The 3pπ level of FO¹⁶⁺ at R = 0.4 bohr

An electron in ℝ³ has H = −½Δ − 9/r_A − 8/r_B in atomic units, with A and B fixed 0.4 apart. In ξ = (r_A+r_B)/0.4 and η = (r_B−r_A)/0.4, 3pπ has axial angular momentum m = 1, one node in ξ and no node in η. We enclose the 3pπ eigenvalue E.

Bounds are rounded outwards (lower ones down, upper ones up). Gaps and percentages come from the printed numbers, unless stated otherwise.

At R = 0 the level is the 3p state of charge 17, at −289/18. At large R, 3pπ becomes A's n = 3 parabolic state with n₁ = 1, n₂ = 0, at −9/2.

With E = −(25/2)p², 2r_Ar_B(H−E) splits into
X = −∂(ξ²−1)∂ + 1/(ξ²−1) + p²(ξ²−1) − 6.8ξ on ξ > 1 and Y = −∂(1−η²)∂ + 1/(1−η²) + p²(1−η²) − 0.4η on |η| < 1.
Let α be X's second eigenvalue, and β Y's lowest. Both grow with p, and they cancel at the p of 3pπ. So any p and λ with α ≥ λ ≥ −β prove E ≥ −(25/2)p², and the reverse inequalities prove the reverse.

For a lower bound take p = 1.03 and λ = −2.8, and put ν = 6.8/2p = 340/103 and x = 2.06(ξ−1). Expand in Laguerre functions, f = √x e^(−x/2) Σ cₖLₖ⁽¹⁾(x), whose squared norms go as the binomials C(k+1,1). X is the diagonal 4.12(k+1) − ν(ν−1) − 6.8, plus D†D with D = x d/dx + x/2 − 237/103, minus 1.03/(x+4.12). D†D is a sum of squares that link neighbouring k. The last term is −1/4 plus more squares, since f²x/(x+4.12) is the minimum of (f−d)² + xd²/4.12 over a second series d with coefficients dₖ. Dropping the squares that reach k ≥ 3 can only lower X + 2.8. It leaves a diagonal tail ≥ 4.63 and this form, exact in the proof and rounded here:
−7.725c₀² − 7.211c₁² + 1.544c₂² + (1.801c₀ + 2c₁)² + 2(0.8010c₁ + 3c₂)² + 0.25(c₀ − d₀)² + 0.5(c₁ − d₁)² + 0.75(c₂ − d₂)² + 0.1214(d₀ − d₁)² + 0.3641(d₁ − d₂)².
Gaussian elimination, here and below on the exact form, gives the pivots 0.371 (d₀), −4.40 (c₀), 0.947 (d₁), 1.18 (c₁), 0.934 (d₂), 0.725 (c₂). Each negative one counts an eigenvalue under λ, and with one negative pivot, α ≥ −2.8.

On series Σ (2l+1)uₗPₗ⁽¹⁾(η) of associated Legendre functions, Y − 2.8 has the form Σ C(l+1,2)[(2l+1)(l²+l−3.2)uₗ² + 0.4(l+2)(uₗ−uₗ₊₁)² + 1.0609(l+2)(l+3)(uₗ−uₗ₊₂)²/(2l+3)]. Dropping the squares that reach l ≥ 5 leaves a tail ≥ 26.8 and this symmetric 4×4 band matrix:
l | diagonal | to l+1 | to l+2 | pivot
1 | 0.1462 | −1.2 | −2.546 | 0.146
2 | 57.09 | −4.8 | −9.093 | 47.2
3 | 388.9 | −12 | – | 331
4 | 1533 | – | – | 1530
With no negative pivot, β ≥ 2.8 and E ≥ −(25/2)(1.03)² ≥ −13.27.

For an upper bound keep every square, but set the coefficients with k ≥ 3 or l ≥ 5 to zero, which can only raise α and β. At p = 1.025, λ = −2.85 and ν = 136/41, X + 2.85 gives
−7.786c₀² − 7.372c₁² + 1.242c₂² + (1.817c₀ + 2c₁)² + 2(0.8171c₁ + 3c₂)² + 3(−0.1829c₂)² + 0.25(c₀ − d₀)² + 0.5(c₁ − d₁)² + 0.75(c₂ − d₂)² + 0.1220(d₀ − d₁)² + 0.3659(d₁ − d₂)² + 0.7317d₂²,
with pivots 0.372 (d₀), −4.40 (c₀), 0.949 (d₁), 1.12 (c₁), 1.66 (d₂), −1.31 (c₂), so α < −2.85. Y − 2.85 gives Σ C(l+1,2)[(2l+1)(l²+l−3.25)uₗ² + 0.4(l+2)(uₗ−uₗ₊₁)² + 1.050625(l+2)(l+3)(uₗ−uₗ₊₂)²/(2l+3)], which is about −0.029 at (u₁, u₂, u₃, u₄) = (1, 0, 0, 0). So β < 2.85 and E < −13.13.

Keeping N Laguerre and L Legendre terms, and tuning p, gives these bounds on E. The spreads are the distances between the two bounds on α, and on β, at the true p.
N | L | α spread | β spread | lower | upper | gap/(−E) | time
0 | 0 | – | – | −19.8 | none | – | 6 ms
3 | 2 | 0.002 | 0.8 | −14.5 | −13.1 | 11% | 8 ms
3 | 4 | 0.002 | 0.0003 | −13.1987 | −13.1951 | 0.027% | 7 ms
4 | 6 | 0.0001 | 2×10⁻⁸ | −13.19720 | −13.19702 | 0.0014% | 9 ms
5 | 6 | 1×10⁻⁵ | 2×10⁻⁸ | −13.197133 | −13.197116 | 0.00013% | 7 ms
6 | 6 | 2×10⁻⁶ | 2×10⁻⁸ | −13.1971272 | −13.1971249 | 1.7×10⁻⁵% | 9 ms
8 | 6 | 6×10⁻⁸ | 2×10⁻⁸ | −13.197126296 | −13.197126196 | 7.6×10⁻⁷% | 8 ms
The first row, with no squares, solves 8p + 3.4/p − 11.56/p² = 5.45. With long cuts but one whole group of squares omitted, the bound is −17.2 without D†D (30% too low), −14.5 without p²(1−η²) (9.9% too low), −13.71 without 0.4(1−η) (3.9% too low) and −13.32 without the differences of the dₖ (0.93% too low).

Uncertified, the eigenfunctions of X and Y for 3pπ have ⟨ξ⟩ = 2.707, ⟨ξ²⟩ = 10.04, ⟨η⟩ = 0.045 and ⟨η²⟩ = 0.211. So ⟨1/r_A⟩ = 5(2.707 + 0.045)/(10.04 − 0.211) = 1.40, ⟨1/r_B⟩ = 5(2.707 − 0.045)/(10.04 − 0.211) = 1.35. Their unrounded values give ⟨−½Δ⟩ = 10.2 and, by the virial theorem, dE/dR = 7.4.

Going through the united atom's n = 3 shell, cuts that reach a gap of 0.01% before rounding give:
level | ξ, η nodes | p | N | L | E
3sσ | 2, 0 | 0.96 | 5 | 5 | [−11.421, −11.420]
3pσ | 1, 1 | 1.2 | 4 | 5 | [−18.018, −18.016]
3pπ | 1, 0 | 1.0 | 4 | 4 | [−13.198, −13.197]
3dσ | 0, 2 | 1.2 | 3 | 7 | [−19.413, −19.411]
3dπ | 0, 1 | 1.2 | 3 | 5 | [−16.645, −16.643]
3dδ | 0, 0 | 1.1 | 3 | 3 | [−14.466, −14.464]
This proves 3dσ < 3pσ < 3dπ < 3dδ < 3pπ < 3sσ.